Casimir bounds for Ni₄ as a cubane

All 4 sites are Ni²⁺ (s = 1). H = Σ J Sᵢ·Sⱼ over 6 bonds (model values, cm⁻¹):
J = 20 on 2–3, 2–4, 3–4
J = 4 on 1–2, 1–3, 1–4
Bound E₀, the lowest of its 81 energies, by splitting H into solvable pieces.

Bounds are rounded outwards (lower ones down, upper ones up). Gaps come from the printed bounds.

If H is a sum of pieces, E₀ is at least the sum of their lowest eigenvalues. S(A) sums the spins on the sites A, so S(A)² = Σ s(s+1) + 2Σ Sᵢ·Sⱼ. Two such spins of sizes a and b, coupled to c (written a ⊗ b → c), have S(A)·S(B) = [c(c+1) − a(a+1) − b(b+1)]/2. Images are under the 6 symmetries generated by (3 4) and (2 3).

Minimizing each bond, E₀ ≥ −3×4×1×(1 + 1) − 3×20×1×(1 + 1) = −144. That would need S₁·S(2,3,4) = −3×2 = −6, below its minimum −4.

A star is a site with some of its neighbours. A linear program shares the couplings among stars:
  4 S₂·S(1,3,4) ≥ −4×1×(3 + 1) = −16; likewise S₃·S(1,2,4) and S₄·S(1,2,3)
  6 S₂·S(3,4) ≥ −6×1×(2 + 1) = −18; likewise S₃·S(2,4) and S₄·S(2,3)
Pairs in several pieces get their full J: 2×6 + 2×4 = 20 on 2–3 (and pairs equivalent by symmetry). So E₀ ≥ −3×16 − 3×18 = −102. No weights do better: ⟨Sᵢ·Sⱼ⟩ = −1 on 1–2, 1–3, 1–4; −1.5 on 2–3, 2–4, 3–4 obeys all such inequalities at this energy. But it makes S(1,2,3,4)² = 8 + 2×(−3×1 − 3×1.5) = −7, below its minimum 0.

Adding triangles and tetrahedra:
  2 S(1,2,3,4)² ≥ 0
  8 S(2,3,4)² ≥ 0
Pairs in several pieces get their full J: 16 + 4 = 20 on 2–3. Subtract the squares' s(s+1) terms, 32×2 = 64. So E₀ ≥ −64. Bicliques such as S(1,2)·S(3,4) gain nothing.

S(A)², S(B)² and S(A)·S(B) commute, so mixed pieces are solvable too, bonded or not:
  4 S₁·S(2,3,4) + 10 S(2,3,4)² is least at 1 ⊗ 0 → 1: 4×0 + 10×0 = 0
Subtract the squares' s(s+1) terms, 30×2 = 60. So E₀ ≥ −60.

Any state's mean energy bounds E₀ from above. A collinear state with 2, 3 down frustrates 1–4, 2–3 and gives −2×20 − 2×4 + 4 + 20 = −24. In a coupled state Sᵢ acts as gᵢS(A) (projection theorem), with g = 1 at first. Joining A to B adds the energy K times the product S(A)·S(B), where K = Σ J gᵢgⱼ over the bonds between them:
  S₂ with S₃, 1 ⊗ 1 → 1: product (2 − 2 − 2)/2 = −1, K = 20, energy −20; g scales by 1/2 and 1/2.
  S(2,3) with S₄, 1 ⊗ 1 → 0: product (0 − 2 − 2)/2 = −2, K = 2×20×(1/2) = 20, energy −40.
So E₀ ≤ −20 − 40 = −60, with S = 1 carried by S₁.

method | certified E₀ | relative gap to −60.000
6 bonds | ≥ −144.000 | 140%
+ 16 stars | ≥ −102.000 | 70%
+ 5 triangles and tetrahedra | ≥ −64.000 | 6.7%
+ 3 bicliques | ≥ −64.000 | 6.7%
1 piece as above | ≥ −60.000 | 0
SDP, ⟨O†O⟩ ≥ 0 for O linear in the spins (2 moments, <0.1 s) | ≥ −60.801 | 1.3%
SDP, O quadratic (8 moments, <0.1 s) | ≥ −60.0001 | <0.001%
collinear | ≤ −24.000 | 60%
coupled | ≤ −60.000 | 0

The bounds meet: E₀ = −60 cm⁻¹ exactly, and the coupled state minimizes every piece of the last split at once.